One qubit and one mode with anisotropic coupling

With Pauli matrices X, Y, Z and an untruncated oscillator a, in units of a's quantum,
H = 1.5Z + a†a + [(0.6X + 0.3iY)a† + h.c.].
Bound the ground energy E from below, by sums of squares and by constraints on the ground state's moments.

Bounds are rounded outwards (lower ones down, upper ones up). Gaps and percentages come from the printed numbers, unless stated otherwise.

H is real and commutes with Z(−1)^(a†a). A Ritz state with up to 6 quanta gives E ≤ −1.69767485, which is S ≈ 0.198 below the uncoupled level at −1.500. Dropping the square A†A with A = 0.6X + 0.3iY + a leaves −0.45 + 1.86Z, so E ≥ −2.3100, a gap of 3.1 S.

Any other squares A†A may be dropped too, if what remains acts on the qubit alone. Letting A combine a, a† and qubit operators of the same symmetry gives −1.7141, closing 97% of that gap. Further terms in A, the best pair first:
Za and Za†: −1.69795, 99.96% closed.

Pruned and rounded, such a certificate is H = R + Σ Qᵢⱼvᵢ†vⱼ, with Q positive semidefinite and given by its lower triangle:
v = (X, iY, a, a†),
Q = [0.83; −0.75, 0.74; 0.26, −0.04, 0.84; 0.34, −0.34, 0, 0.16].
Expanding reproduces H's terms with oscillators, here up to adjoints:
Xa: 0.26 + 0.34 = 0.6
iYa: 0.04 − 0.34 = −0.3
a†a: 0.84 + 0.16 = 1
What remains is R = −1.73, so E ≥ −1.73. This short version closes 95% of the first gap.

Allowing every A that is linear in the oscillator is the same as minimizing ⟨H⟩ over moments of degree 2 with all ⟨A†A⟩ ≥ 0, and gives −1.69795. An eigenstate also has ⟨[H, O]⟩ = 0, which that optimum violates. For example, with shares from unrounded bounds:
[H, Xa] = −0.6 + 0.3Z − Xa + 3iYa − 0.6(Za² − Za†a) has the mean 0.0049. Imposed alone, it closes 2.3% of what is left.
[H, iYa] = 0.3 − 0.6Z + 3Xa − iYa − 1.2(Za² + Za†a) has the mean 0.0049. Imposed alone, it closes 1.6% of what is left.
A ground state has ⟨O†[H, O]⟩ ≥ 0 as well, since O cannot lower its energy. One case limits the fourth moment:
O = a²: ⟨1.2Xa†²a + 0.6iYa†²a + 2a†²a²⟩ ≤ 0.

In the table O runs over the products whose commutator fits the degree, and ⟨Oᵢ†[H, Oⱼ]⟩ is a positive matrix.
constraints | moments | lower bound | gap/S | time
degree 2: squares | 7 | −1.69795 | 0.0014 | 10 ms
and [H, O] | 7 | −1.69780 | 6.3e-4 | 10 ms
and O†[H, O] | 7 | −1.69780 | 6.3e-4 | 20 ms
degree 4: squares alone | 17 | −1.69795 | 0.0014 | 20 ms
and O†[H, O] for O = a² | 17 | −1.69767529 | 2.2e-6 | 20 ms
and [H, O] | 17 | −1.69767509 | 1.2e-6 | 20 ms
and O†[H, O] | 17 | −1.69767487* | 1.0e-7 | 20 ms
*Proved, but the solver was too inaccurate to tell whether these constraints give more.
Squares of degree 4 alone gain nothing, as their quartic terms cannot cancel. The solver's residuals are bounded with the ground state's ‖aᵏψ‖ ≤ 0.9ᵏ, which follows from taking those powers for O. Maximizing ⟨H⟩ under the last row's constraints gives E ≤ −1.6976748 with no trial state.

With ⟨H⟩ held below the Ritz bound, the sixth row encloses these moments of the equal mixture of ground states:
moment | first row's optimum (uncertified) | proved
⟨Z⟩ | −0.907 | [−0.9079, −0.9078]
⟨Xa⟩ | −0.227 | [−0.2255, −0.2254]
⟨iYa⟩ | 0.194 | [0.1947, 0.1948]
⟨a²⟩ | 0.078 | [0.0768, 0.0769]
⟨a†a⟩ | 0.052 | [0.0515, 0.0516]